Handy–Bessis bounds for the well 0.1 exp(2x) + exp(−x)

A particle on the whole line has H = ½p² + V, with V = 0.1 exp(2x) + exp(−x) and ħ = m = 1. Bound the lowest level, E₀.

Bounds are rounded outwards (lower ones down, upper ones up). Widths and widening factors come from the printed numbers.

In z = eˣ the potential is 0.1z² + z⁻¹, and a prime is d/dx = z d/dz. The lowest state has no node, so μₜ = ∫zᵗψ dx are the moments of a positive measure. For a test function h, (H − E)h = R with
  R = −0.5h″ + (0.1z² + z⁻¹ − E)h.
At E = E₀, ∫Rψ dx = 0. Taking h = zᵗ for any integer t gives
  0.1μₜ₊₂ − [0.5t² + E]μₜ + μₜ₋₁ = 0
With μ₀ = 1, in terms of E, μ₁ and μ₋₁,
  μ₂ = 10E − 10μ₋₁
  μ₋₂ = −0.1μ₁ + 0.5μ₋₁ + Eμ₋₁
  μ₃ = −10 + 5μ₁ + 10Eμ₁
  μ₋₃ = −0.1 − 0.2μ₁ − 0.1Eμ₁ + μ₋₁ + 2.5Eμ₋₁ + E²μ₋₁

Their Hankel matrix must be positive, also when weighted by z. Where that fails, some h has R > 0, which the integral above forbids at E₀. At E = 1.2,
  h = 1000z² − 14000z + 66000 − 24300z⁻¹ + 4000z⁻² + z⁻³
  h″ = 4000z² − 14000z − 24300z⁻¹ + 16000z⁻² + 9z⁻³
  R = 100z⁴ − 1400z³ + 3400z² + 22370z − 92800 + 107310.1z⁻¹ − 37100z⁻² + 3994.3z⁻³ + z⁻⁴
R is positive for z > 0, with minimum 110 at z ≈ 1.68. As h > 0 too, the local energy E + R/h exceeds E, and E₀ > 1.2 (Barta).
At E = 1.2,
  h = 5z³ + 300z² − 5400z + 28200 − 11000z⁻¹ + 2000z⁻² − 40z⁻³ + z⁻⁴
  h″ = 45z³ + 1200z² − 5400z − 11000z⁻¹ + 8000z⁻² − 360z⁻³ + 16z⁻⁴
  R = 0.5z⁵ + 30z⁴ − 568.5z³ + 1865z² + 8380z − 39040 + 46896z⁻¹ − 17399.9z⁻² + 2228z⁻³ − 49.2z⁻⁴ + z⁻⁵
R is positive for z > 0, with minimum 59 at z ≈ 1.64. Also h > 0, so E₀ > 1.2.
At E = 4,
  h = 2000z³ − 50000z² + 500000z − 1700000 + 630000z⁻¹ − 70000z⁻² + 3000z⁻³ + z⁻⁴
  h″ = 18000z³ − 200000z² + 500000z + 630000z⁻¹ − 280000z⁻² + 27000z⁻³ + 16z⁻⁴
  R = 200z⁵ − 5000z⁴ + 33000z³ + 132000z² − 2237000z + 7293000 − 4534700z⁻¹ + 1050000.1z⁻² − 95500z⁻³ + 2988z⁻⁴ + z⁻⁵
R is positive for z > 0, with minimum 11000 at z ≈ 0.285. Here h changes sign at z ≈ 0.255 and 5.66. Kept only where h < 0, so that hR < 0, the test function is a trial state of energy below E, so E₀ < 4.
The table has the best bounds found as more moments are used, each with an exactly checked h. Diagonalization guides the search for E. The interval's width is relative to the first excitation energy, E₁ − E₀ ≈ 1.49.

moments | matrix size | E₀ | width | seconds
z⁻² to z² | 3 | ≥ 0.87 | — | 0.02
z⁻³ to z³ | 4 | ≥ 0.96 | — | 0.02
z⁻⁴ to z⁴ | 5 | ≥ 1.21 | — | 0.03
z⁻⁵ to z⁵ | 6 | [1.29, 3.24] | 1.3 | 0.04
z⁻⁶ to z⁶ | 7 | [1.37, 2.12] | 0.50 | 0.05
z⁻⁷ to z⁷ | 8 | [1.43, 2.12] | 0.46 | 0.06
z⁻⁸ to z⁸ | 9 | [1.43, 1.84] | 0.28 | 0.05
z⁻¹⁰ to z¹⁰ | 11 | [1.48, 1.71] | 0.15 | 0.08
z⁻¹² to z¹² | 13 | [1.52, 1.65] | 0.087 | 0.1
z⁻¹⁴ to z¹⁴ | 15 | [1.554, 1.623] | 0.046 | 0.2
z⁻¹⁶ to z¹⁶ | 17 | [1.570, 1.609] | 0.026 | 0.2

With moments from z⁻¹² to z¹²: leaving out the matrix weighted by z widens the interval to [1.21, 5.02], by a factor of 29.